Choosing moments to bound the energy of a Möbius ladder with 3 rungs in the Hubbard model

The six sites have one orbital each, and the nine bonds are 1–2–3–4–5–6, 1–4, 1–6, 2–5 and 3–6. The Hamiltonian is H = −t Σ hᵢⱼ + U Σ nᵢ↑nᵢ↓, where hᵢⱼ = Σσ (c†ᵢσ cⱼσ + h.c.) hops along a bond. Here t = 1 and U = 6, so energies are in units of t.

E₀ is the lowest energy of this finite lattice model with six electrons. Which of 10 families of constraints raise a lower bound on it most?

Bounds are rounded outwards (lower ones down, upper ones up, after a tiny safety margin that can shift even round values), and in the table of candidates, shares between 1.5% and 2% are rounded down. Unless stated otherwise, gaps and percentages come from the printed numbers.

The one-electron levels are ±3 and 0 (four times), so six free electrons leave an open shell, with four in the four orbitals at 0, at a total of −6.00. With the interaction, the best determinant found, which breaks spin symmetry with |n↑ − n↓| up to 0.89, gives E₀ ≤ −2.5832, and a Lanczos vector of spin 0 over 400 determinants gives E₀ ≤ −2.9469. Their difference, 0.3637, serves as the correlation energy.

A ground state makes the matrix ⟨A†B⟩ positive semidefinite for A, B in any list of operators, and has ⟨A†(Σnᵢ − 6)⟩ = 0, so the least ⟨H⟩ under these conditions is a lower bound. The first list has 1, cᵢσ, nᵢ, nᵢ↑nᵢ↓, cᵢ↑cᵢ↓, the spins Sᵢ and their adjoints. Averaging over spin rotations, particle–hole conjugation and the 72 permutations of the sites that preserve H leaves 10 unknown moments, and the bound is −6.0001, which up to rounding is no better than dropping the interaction. No state has the optimal moments found. They make site 1 empty, single and double with probabilities p₀ = 0.000, p₁ = 1.000 and p₂ = 0.000, for which Cauchy–Schwarz limits √(⟨h₁₂⟩² + ⟨h₁₄⟩² + ⟨h₁₆⟩²) to √(8p₁)(√p₀ + √p₂) = 0.00, yet they have √(0.667² + 0.667² + 0.667²) = 1.16.

At site 1 the equations of motion are
  [c₁↑, H] = −c₂↑ − c₄↑ − c₆↑ + 6n₁↓c₁↑,
  [n₁↓c₁↑, H] = 6n₁↓c₁↑ − (n₁↓c₂↑ − S⁻₁c₂↓ + c†₂↓c₁↑c₁↓) − (n₁↓c₄↑ − S⁻₁c₄↓ + c†₄↓c₁↑c₁↓) − (n₁↓c₆↑ − S⁻₁c₆↓ + c†₆↓c₁↑c₁↓).
They suggest some of these 10 candidates, each taken together with adjoints, spin-rotated images and i ↔ j:
- Hubbard operators: nᵢ↓cᵢ↑ on the 6 sites
- hops: Σσ c†ᵢσ cⱼσ on the 9 bonds
- spin-flip hops: c†ᵢ↑cⱼ↓ on the 9 bonds
- spin-dressed electrons: Sᶻᵢcⱼ↑ + S⁻ᵢcⱼ↓ on the 9 bonds
- pair-dressed holes: c†ⱼ↓cᵢ↑cᵢ↓ on the 9 bonds
- spin-3/2 operators: S⁺ᵢcⱼ↓ on the 9 bonds
- spin twists: Sᵢ×Sⱼ on the 9 bonds
- distant spin dressings: Sᶻᵢcₖ↑ + S⁻ᵢcₖ↓ on the 6 pairs i, k two bonds apart
- distant hops: c†ᵢσ cₖσ′ on the 6 pairs i, k two bonds apart
- three-site density matrices: ρ ⪰ 0 on the 18 connected triples

Each round tries every candidate left. The table gives the share of the remaining gap that it closes, and the best is kept. A row ends when its family is kept. Nothing tried in round 6 reaches 2%, so we stop there. Figures for sets whose bounds aren't printed use unrounded values.

candidate | round 1 | round 2 | round 3 | round 4 | round 5 | round 6
Hubbard operators | 75%
hops | 27% | 0% | 0% | 0.1% | 0% | 0%
spin-flip hops | 0% | 0% | 0% | 0% | 0% | 0%
spin-dressed electrons | 0% | 74% | 77%
pair-dressed holes | 25% | 1.7% | 38% | 31%
spin-3/2 operators | 0% | 0% | 0% | 0% | 0% | 0%
spin twists | 0% | 0% | 0% | 0% | 0% | 0%
distant spin dressings | 0% | 73% | 30% | 8% | 27%
distant hops | 0% | 0% | 0% | 0% | 0% | 0%
three-site density matrices | 54% | 93%

round | added | moments | largest block | seconds for the kept set | E₀ ≥ | gap/correlation energy
1 | Hubbard operators | 12 | 4 | 0.04 | −3.7083 | 209%
2 | three-site density matrices | 34 | 8 | 0.08 | −3.0001 | 15%
3 | spin-dressed electrons | 35 | 9 | 0.07 | −2.9594 | 3.4%
4 | pair-dressed holes | 37 | 14 | 0.08 | −2.9555 | 2.4%
5 | distant spin dressings | 41 | 17 | 0.1 | −2.9532 | 1.7%

The spin-dressed electrons work together with the Hubbard operators: they raise the bound by under 0.001 in round 1, but by 0.562 in round 2. Once the three-site density matrices are in, the gain from spin-dressed electrons falls from 0.562 to 0.0407. Leaving one family out of the final set multiplies its gap by 124 (Hubbard operators), 1.92 (three-site density matrices), 3.8 (spin-dressed electrons), 1.84 (pair-dressed holes) and 1.37 (distant spin dressings).

Here are some uncertified moments of the optima found, beside the symmetry-averaged trial state's. Spin correlations are left out where the energy needn't fix them yet.

moment | round 1 | round 2 | round 5 | trial state
⟨n₁↑n₁↓⟩ | 0.046 | 0.050 | 0.049 | 0.048
⟨h₁₂⟩ | 0.596 | 0.533 | 0.523 | 0.521
⟨S₁·S₂⟩ | – | −0.348 | −0.360 | −0.361

The mean occupations per one-electron orbital, each rounded on its own, are:

level | round 1 | round 2 | round 5 | trial state
−3.000 | 1.894 | 1.800 | 1.784 | 1.781
0.000 | 1.000 | 1.000 | 1.000 | 1.000
3.000 | 0.106 | 0.200 | 0.216 | 0.219

With the multipliers checked in interval arithmetic, the families kept give −2.9532 ≤ E₀ ≤ −2.9469. For other values of U, here is the bracket with the first list and Hubbard operators, and the share of it that one more family closes.

U | −8 | −2 | 1 | 2 | 4 | 8 | 16
E₀ ≤ | −26.449 | −10.605 | −5.238 | −4.605 | −3.634 | −2.449 | −1.407
E₀ ≥ | −27.212 | −11.083 | −5.521 | −5.083 | −4.325 | −3.212 | −2.001
hops | 0% | 0% | 0% | 0% | 0% | 0% | 0%
spin-flip hops | 0% | 0% | 0% | 0% | 0% | 0% | 0%
spin-dressed electrons | 5% | 2% | 88% | 86% | 78% | 72% | 69%
pair-dressed holes | 11% | 3% | 0.4% | 1% | 1% | 2% | 2%
spin-3/2 operators | 0% | 0% | 0% | 0% | 0% | 0% | 0%
spin twists | 0% | 0% | 0% | 0% | 0% | 0% | 0%
distant spin dressings | 24% | 40% | 91% | 92% | 84% | 63% | 37%
distant hops | 0% | 0% | 0% | 0% | 0% | 0% | 0%
three-site density matrices | 95% | 83% | 80% | 83% | 89% | 95% | 98%